²⁹Al in Elliott's model with Majorana exchange, spin–orbit coupling and pairing: Casimir bounds

²⁹Al is modelled as five protons and eight neutrons in the sd shell, a finite basis of six oscillator orbitals, outside ¹⁶O. In MeV,
H = −0.02 Q·Q − 0.5 M − 2 Σl·s − 0.2 P,
where Q = Σ √(16π/5) r²Y₂ is Elliott's quadrupole operator within the shell (oscillator length 1), M sums the exchange of positions over all pairs, Σl·s is the spin–orbit coupling, and P is isovector pairing, which has the eigenvalue 6 on one fully coherent L = S = 0 pair. Bound the ground-state energy E.

Bounds are rounded outwards (lower ones down, upper ones up). Gaps come from the printed numbers.

E is at least the sum of the terms' separate minima, which group theory bounds. Q·Q = 4C − 3L(L + 1) ≤ 4C, with the SU(3) Casimir C = λ² + μ² + λμ + 3λ + 3μ. The orbital symmetry is a Young diagram of 13 boxes, with at most four columns (for the four spin–isospin states), the first two holding at least 8. Its greatest C comes from giving its rows to orbitals (n_z, n_x, n_y) in an extreme order, with λ = Σ(n_z − n_x) and μ = Σ(n_x − n_y). For [4 4 3 2],
4·(2,0,0) + 4·(1,1,0) + 3·(0,2,0) + 2·(1,0,1) = (14, 10, 2), so (λ, μ) = (4, 8) and C = 148.
Another order gives 4·(2,0,0) + 4·(1,1,0) + 3·(1,0,1) + 2·(0,2,0) = (15, 8, 3), so (λ, μ) = (7, 5) and C = 145.
M is fixed by the diagram, as pairs in a row minus pairs in a column: 16 − 16 = 0.
The best eight of the 15 diagrams are:
diagram | quanta | (λ, μ) | C | M | −0.08 C − 0.5 M
[4 4 3 2] | (14, 10, 2) | (4, 8) | 148 | 0 | −11.84
[4 4 3 1 1] | 4·(2,0,0) + 4·(1,1,0) + 3·(0,2,0) + (1,0,1) + (0,1,1) = (13, 11, 2) | (2, 9) | 136 | −2 | −9.88
[4 3 3 3] | 4·(2,0,0) + 3·(1,1,0) + 3·(1,0,1) + 3·(0,2,0) = (14, 9, 3) | (5, 6) | 124 | −3 | −8.42
[4 4 2 2 1] | 4·(2,0,0) + 4·(1,1,0) + 2·(1,0,1) + 2·(0,2,0) + (0,1,1) = (14, 9, 3) | (5, 6) | 124 | −4 | −7.92
[4 3 3 2 1] | 4·(2,0,0) + 3·(1,1,0) + 3·(0,2,0) + 2·(1,0,1) + (0,1,1) = (13, 10, 3) | (3, 7) | 109 | −6 | −5.72
[4 4 2 1 1 1] | 4·(2,0,0) + 4·(1,1,0) + 2·(1,0,1) + (0,2,0) + (0,1,1) + (0,0,2) = (14, 7, 5) | (7, 2) | 94 | −7 | −4.02
[4 3 3 1 1 1] | 4·(2,0,0) + 3·(1,1,0) + 3·(1,0,1) + (0,2,0) + (0,1,1) + (0,0,2) = (14, 6, 6) | (8, 0) | 88 | −9 | −2.54
[4 3 2 2 2] | 4·(2,0,0) + 3·(1,1,0) + 2·(1,0,1) + 2·(0,2,0) + 2·(0,1,1) = (13, 9, 4) | (4, 5) | 88 | −9 | −2.54

Next, l·s is 1 in d5/2, 0 in s1/2 and −3/2 in d3/2. Filling in that order with protons and with neutrons, Σl·s ≤ [5·1] + [6·1 + 2·0] = 11. The SO(5) quasi-spin Casimir gives P = (13 − v)(17 − v)/8 + [t(t + 1) − T(T + 1)]/2, when v nucleons of isospin t are unpaired. For T ≥ 3/2, its greatest values are 45/2 at (v, t, T) = (1, 1/2, 3/2), 20 at (1, 1/2, 5/2), 35/2 at (3, 3/2, 3/2), 33/2 at (1, 1/2, 7/2) and 16 at (3, 1/2, 3/2). Together, E ≥ −11.84 − 2·11 − 0.2·(45/2) = −38.34 MeV.

The density-matrix conditions DQG (⟨O†O⟩ ≥ 0 for O quadratic in the nucleon operators) and T1, T2 (⟨O†O + OO†⟩ ≥ 0 for cubic O), averaged over isospin with ⟨T²⟩ ≥ 15/4, treat the terms together. The caps Q·Q ≤ 592, M ≤ 0, Σl·s ≤ 11 and P ≤ 45/2 can be added to them. Gaps to the best upper bound are shares of the quadrupole energy's cap, 11.84 MeV, and the relaxations' means are uncertified.
method | bound | gap | ⟨Q·Q⟩ | ⟨M⟩ | ⟨Σl·s⟩ | ⟨P⟩ | time
separate minima | ≥ −38.34 | 120% | – | – | – | – | –
DQG | ≥ −28.75 | 39% | 659.07 | 0.28 | 5.53 | 21.81 | 60 ms
DQG, caps | ≥ −28.72 | 39% | 592.00 | −0.19 | 6.38 | 21.05 | 50 ms
DQG, T1, T2 | ≥ −26.65 | 21% | 377.10 | −2.10 | 8.48 | 15.94 | 0.6 s
DQG, T1, T2, caps | ≥ −26.65 | 21% | 377.10 | −2.10 | 8.48 | 15.94 | 0.7 s
Hartree–Fock | ≤ −22.32 | – | 166.18 | −6.91 | 10.38 | 8.48 | 0.1 s
diagonalization | ≤ −24.13 | – | 244.80 | −4.53 | 9.55 | 12.01 | 5 s

The DQG optimum exceeds Q·Q's cap by 67.07 and M's cap by 0.28. Adding one cap alone raises its bound to −28.72 for Q·Q and −28.74 for M, and the others change nothing to these digits. With T1 and T2, the caps add nothing to these digits. In the best trial state, the terms fall short of their caps by 0.02·(592 − 244.80) ≈ 6.94 MeV (Q·Q), 0.5·(0 − (−4.53)) ≈ 2.27 MeV (M), 2·(11 − 9.55) ≈ 2.90 MeV (Σl·s) and 0.2·(22.5 − 12.01) ≈ 2.10 MeV (P). In all, −26.65 ≤ E ≤ −24.13 MeV, with the lower bound from the row for DQG, T1 and T2, whose own certificate isn't printed.